Ground-state conditions on ⟨Z⟩ for the mixed-field Ising antiferromagnet on the line graph of the prismatic pentagonal lattice, J = (1, 1, 1, 1, 1), g = 2.5, h = 6

Spins 1/2 with Pauli matrices X, Y, Z sit on the infinite line graph of the prismatic pentagonal lattice (a site on each of its bonds, with two sites joined if those bonds meet). Its 2D cell has five sites (A, B1, B2, C1, C2), and C1(−1,1) is C1 shifted by (−1,1) cells. Each cell's twelve bonds form five symmetry classes:
class 1, J₁ = 1: B1–C1(−1,1), B1–C2(0,1), B2–C1, B2–C2 (making chains)
class 2, J₂ = 1: C1–C2, C1–C2(1,0) (making chains)
class 3, J₃ = 1: A–B1, A–B1(−1,0), A–B2, A–B2(−1,0) (making one-dimensional strands)
class 4, J₄ = 1: B1–B2 (making dimers)
class 5, J₅ = 1: A–A(1,0) (making chains)
H = Σ J ZᵢZⱼ − h Σ Xᵢ − g Σ Zᵢ counts each bond once, with g = 2.5 and h = 6. Bound m(A), the mean of ⟨Z⟩ over the A sites, from both sides, for every periodic state that has the least energy per site, e.

Bounds and ranges are rounded outwards (lower ends down, upper ends up). Widths and percentages come from the printed numbers.

Let z₁, z₂, z₃, z₄, z₅ be the means of ⟨ZZ⟩ over each class, x(A), x(B), x(C) those of ⟨X⟩ over each letter's sites and m(A), m(B), m(C) those of ⟨Z⟩ over each letter's sites. Then e = 0.8 z₁ + 0.4 z₂ + 0.8 z₃ + 0.2 z₄ + 0.2 z₅ − 1.2 x(A) − 2.4 x(B) − 2.4 x(C) − 0.5 m(A) − m(B) − m(C). A ground state is stationary, ⟨[H, O]⟩ = 0 for any local O. It is also stable, ⟨P†[H, P]⟩ ≥ 0, as no local operator P can lower its energy (Bratteli–Kishimoto–Robinson). Both conditions are linear in the state, so they survive averaging over symmetries.

Call A site 0 and its neighbours B1, B2, B1(−1,0), B2(−1,0), A(1,0), A(−1,0) sites 1 to 6. Then
  [H, Z₀]/2i = 6Y₀
  [H, Y₀]/2i = 2.5 X₀ − 6Z₀ − X₀Z₁ − X₀Z₂ − X₀Z₃ − X₀Z₄ − X₀Z₅ − X₀Z₆
For P = aZ₀ + ibY₀, stability reads a²(6x(A)) + 2ab(6) + b²(2.5 m(A) + 6x(A) − 4z₃ − 2z₅) ≥ 0 for all real a and b. In particular a = ±b gives 12x(A) + 2.5 m(A) − 4z₃ − 2z₅ + 12 ≥ 0 and 12x(A) + 2.5 m(A) − 4z₃ − 2z₅ − 12 ≥ 0.
Stationarity of Y₀Z₁, with equivalent strings merged, is
  −x(A) + 2.5 ⟨X₀Z₁⟩ + 6⟨Y₀Y₁⟩ − 6z₃ − ⟨X₀Z₁Z₂⟩ − ⟨X₀Z₁Z₃⟩ − ⟨X₀Z₁Z₄⟩ − ⟨X₀Z₁Z₅⟩ − ⟨X₀Z₁Z₆⟩ = 0.

Any state bounds e from above. These repeat a unit along the given cell vectors, perhaps with commuting or disjoint gates on top, so that interval arithmetic can evaluate them on the infinite lattice.
optimized unit | repeated by | e ≤
five unentangled spins | (1,0) (0,1) | −6.2888
five spins with 12 commuting gates exp(−iθSᶻSᶻ), one a bond, in local axes | (1,0) (0,1) | −6.3661
one 15-site cluster | (3,0) (1,−1) | −6.3460
one 15-site cluster joined by three 4-site gates | (2,−1) (1,1) | −6.3671

The matrix ⟨P†Q⟩ over any list of operators is positive semidefinite in every state. A ground state averaged over symmetries keeps its energy, so entries can be equated under translations and 4 point operations, and many vanish or coincide by spin symmetries and time reversal. Optimizing over the remaining entries, or moments, is a semidefinite program, whose dual certificate is verified in interval arithmetic. Lists are centred on A, B1 and C1, with 1 included, and reach is the sum of an operator's sites' distances from the centre, in bonds. This positivity uses X, Y, Z to reach 1 (21+18+15); H's own bond strings to reach 2 (12+9+6); other Pauli strings on bonds to reach 2 (96+72+48). Stability uses X, Y, Z to reach 1 (21+18+15); bond strings to reach 1 (54+45+36). The equations come from those short products O of two listed operators whose commutator needs no new moment. Each row minimizes and maximizes m(A), and also e where no trial energy is assumed.
row | constraints | moments | equations | m(A) | width, of the possible 2 | e | seconds for m(A)
1 | positivity, and e at most the unentangled state's | 1068 | 0 | −0.142 to 0.506 | 32% | ≥ −6.3719 | 2
2 | positivity, and e at most the best trial state's | 1068 | 0 | 0.110 to 0.268 | 7.9% | ≥ −6.3719 | 2
3 | positivity and stationarity, with no trial state | 1068 | 51 | −0.740 to 0.452 | 60% | −6.3719 to 7.2442 | 2
4 | row 3, and stability for P on one site | 1068 | 51 | 0.178 to 0.198 | 1.0% | −6.3718 to −6.2886 | 3
5 | row 3, and stability for sums of one-site operators | 1173 | 81 | 0.189 to 0.192 | 0.15% | −6.3687 to −6.3636 | 3
6 | row 5, with bond strings in those sums | 1460 | 176 | 0.189 to 0.191 | 0.10% | −6.3684 to −6.3663 | 7
7 | row 6 without stationarity | 1460 | 0 | 0.188 to 0.192 | 0.20% | −6.3684 to −6.3660 | 5
8 | row 6, and e at most the best trial state's | 1460 | 176 | 0.189 to 0.191 | 0.10% | ≥ −6.3684 | 5
9 | row 8 with longer lists | 2939 | 203 | 0.190 to 0.191 | 0.050% | ≥ −6.3676 | 37

Row 9 takes X, Y, Z to reach 2 (63+54+45); H's own bond strings to reach 4 (38+32+26) for positivity. The trial energy alone (row 2) leaves a window of 0.158, stability and stationarity alone (row 6) leave 0.002, and together (row 8) they leave 0.002. With no wavefunction at all, the conditions prove e ≤ −6.3663, which beats the unentangled state but not the best one.

The rows' certificates aren't printed. Row 9 gives the best lower bound on e, and a trial state the best upper one. So −6.3676 ≤ e ≤ −6.3671. Diagonalizing 15 sites with periods (2,−1) (1,1) gives an uncertified −6.3673.
The result is 0.190 ≤ m(A) ≤ 0.191, from row 9. The unentangled state has 0.197, which is ruled out, and the best trial state has 0.190. Row 8 also bounds other symmetry-averaged means:
mean | proved range
z₁ | −0.016 to −0.010
z₂ | −0.009 to −0.001
z₃ | −0.022 to −0.017
ZZ on A–C2 (2 steps apart) | 0.032 to 0.073
ZZ on A–C1 (2 steps apart) | 0.032 to 0.073

At other fields, row 6 needs no trial state to give:
h | m(A) | e | width of e's range, relative to its lower end
2 | 0.203 to 0.291 | −2.6366 to −2.6118 | 0.94%
4 | 0.214 to 0.221 | −4.4628 to −4.4574 | 0.12%
8 | 0.167 to 0.168 | −8.3069 to −8.3058 | 0.013%
10 | 0.148 to 0.149 | −10.2633 to −10.2625 | 0.0078%
14 | 0.121 to 0.122 | −14.2052 to −14.2048 | 0.0028%